Error bounds on the number of promoted electrons in cyanoacetylene

Cyanoacetylene, HCCCN, is linear, in the order H–C–C′–C″–N along z. It has C–H = 1.08 Å, C–C′ = 1.21 Å, C′–C″ = 1.38 Å and C″–N = 1.16 Å. Ĥ is the Coulomb Hamiltonian of 8 electrons (18 more are frozen) in 9 orbitals: 1π⁴ 2π⁴ of Hartree–Fock (RHF) in cc-pVDZ, and the lowest 5 of the 8 virtual combinations closest to the STO-3G space. Its rounded integrals define a finite-basis problem, not the continuum one. Energies are in mEh, with totals counted from E(RHF) = −168.560 Eh. The Fock levels are 1π −543 (39% on C″), 2π −424 (37% on C), 3π 184 (35% on C), 10σ 431 and 4π 436 (33% on C″). Percentages are uncertified weights of orbitals on atoms and, below, of vectors in excitations i → a of the RHF determinant (only the largest are listed).

ψ is the lowest of 1500 ¹A₁ states (in C₂v), and A is the number of promoted electrons, the total occupation of the orbitals that RHF leaves empty. Operators are projected on these states. Enclose ⟨A⟩ in ψ from the means E, a and standard deviations σ, Δ of Ĥ, A in trial states φ: the normalized Møller–Plesset wavefunctions through a given order. A sharp floor under the second level may be used. Bounds are rounded outwards. Widths are taken from the printed bounds; other table entries, intermediate steps and diagnostics use unrounded values.

As an exception, ratios quoted in the text come from the printed numbers. Bounds on sin θ are rounded up, and the worst-case cos θ down.

The one-electron matrix of A has the rounded eigenvalues 0 (×4), 1 (×5). Filling the unrounded ones from either end with 4 pairs gives A₋ = 0 ≤ A ≤ A₊ = 8. The determinant is an eigenstate of A, with Δ = 0, and its σ² = 437² is 37% 1π 2π → 3π 4π, 18% 2π² → 3π² and 16% 1π² → 3π². The second ¹A₁ level (87% 2π → 3π), rounded down, is β = 170. A verified Cholesky factorization of Ĥ − β plus a rank-one term proves that only ψ lies below it (this step needs the whole matrix, and is not timed below).

Write ψ = φ cos θ + χ sin θ, with χ ⊥ φ. Any admixture of levels above β adds to the spread of φ's energy, so (Temple, Eckart) tan θ ≤ σ/(β − E), which for order 1 is 166.4/(170 + 132.0): at worst, sin θ = 0.4826 and cos θ = 0.8758. If B ⪰ 0 has mean b in φ, Cauchy–Schwarz gives ⟨B⟩ ≥ ⟨ψ|B|φ⟩²/b ≥ (b cos θ − Δ sin θ)²/b for a positive bracket (Weinhold). Here a = 0.154 and Δ = 0.5335. For B = A the bracket is 0.154×0.8758 − 0.5335×0.4826 = −0.123, which adds nothing to A₋. For B = 8 − A the bracket is 7.846×0.8758 − 0.5335×0.4826 = 6.614, so ⟨A⟩ ≤ 8 − 6.614²/7.846 ≈ 2.43.

The same steps for each trial state, with the milliseconds taken to find it, give:
φ | dimension | ms | E | σ | a | Δ | sin θ ≤ | lower | upper
RHF | 1 | <0.1 | 0.0 | 437 | 0.000 | 0 | 0.932 | A₋ | 6.95
order 1 | 87 | 1 | −132.0 | 166 | 0.154 | 0.533 | 0.483 | A₋ | 2.43
order 2 | 807 | 2 | −145.6 | 68.3 | 0.210 | 0.628 | 0.212 | 0.02 | 0.82
order 3 | 1445 | 3 | −148.1 | 32.7 | 0.228 | 0.663 | 0.103 | 0.11 | 0.45
order 4 | 1500 | 3 | −148.8 | 16.8 | 0.236 | 0.679 | 0.0527 | 0.16 | 0.33
order 6 | 1500 | 5 | −149.0 | 6.06 | 0.245 | 0.693 | 0.0190 | 0.219 | 0.274
order 8 | 1500 | 6 | −149.0 | 3.09 | 0.247 | 0.697 | 0.00968 | 0.233 | 0.262

Every other configuration has A ≥ 1, so the RHF determinant has a weight of at least 0.738 in ψ. The width at order 8 is 12% of 0.248, the distance from RHF's 0 to the uncertified true 0.248.

Diagonalization (uncertified) gives E₀ = −149.02 and ⟨A⟩ = 0.2481, and locates the slack. For some of the trial states, the table compares the bound on sin θ that an exact E₀ would allow with the true value, and then shows what the error χ is made of and how much it changes ⟨A⟩:
φ | E − E₀ | Eckart's √((E − E₀)/(β − E₀)) | true sin θ | χ | cosine of χ and (A − a)φ | linear term, sin 2θ ⟨χ, Aφ⟩ | ⟨A⟩ − a
order 1 | 17 | 0.24 | 0.12 | 53% doubles | 0.41 | 0.053 | 0.094
order 2 | 3.5 | 0.11 | 0.060 | 56% doubles | 0.38 | 0.028 | 0.038
order 3 | 0.88 | 0.053 | 0.032 | 62% doubles | 0.41 | 0.018 | 0.020
order 4 | 0.25 | 0.028 | 0.018 | 64% doubles | 0.46 | 0.011 | 0.012
order 6 | 0.025 | 0.0089 | 0.0057 | 62% doubles | 0.42 | 0.0033 | 0.0034

At order 2, the bound on sin θ is 3.5 times the truth: it allows for an error only 319 above E₀, while the root-mean-square excitation is 1130.

With order 8's sin θ ≤ 0.00968, other observables are bounded too:
observable | range | RHF | a | Δ | lower | upper
dipole moment μ_z, Σqz over all charges q, about the centre of nuclear charge (in D) | [−52, 54] | −4.06 | −3.79 | 6.92 | −3.93 | −3.65
electric field gradient at N, Σq(3z² − r²)/r⁵ over all other charges q, about that nucleus (in a.u.) | [−3.57, 2.63] | −0.941 | −0.907 | 1.05 | −0.928 | −0.886

Varying C″–N, with new orbitals, order 8 gives:
C″–N | β − E | σ | sin θ ≤ | range | a | Δ | lower | upper
1.16 Å | 319 | 3.09 | 0.00968 | [0, 8] | 0.247 | 0.697 | 0.233 | 0.262
1.40 Å | 243 | 10.6 | 0.0438 | [0, 8] | 0.36 | 0.836 | 0.28 | 0.45
1.60 Å | 186 | 36.6 | 0.193 | [0, 8] | 0.47 | 0.941 | 0.16 | 1.11
1.90 Å | −1313 | 1520 | no bound | – | – | – | – | –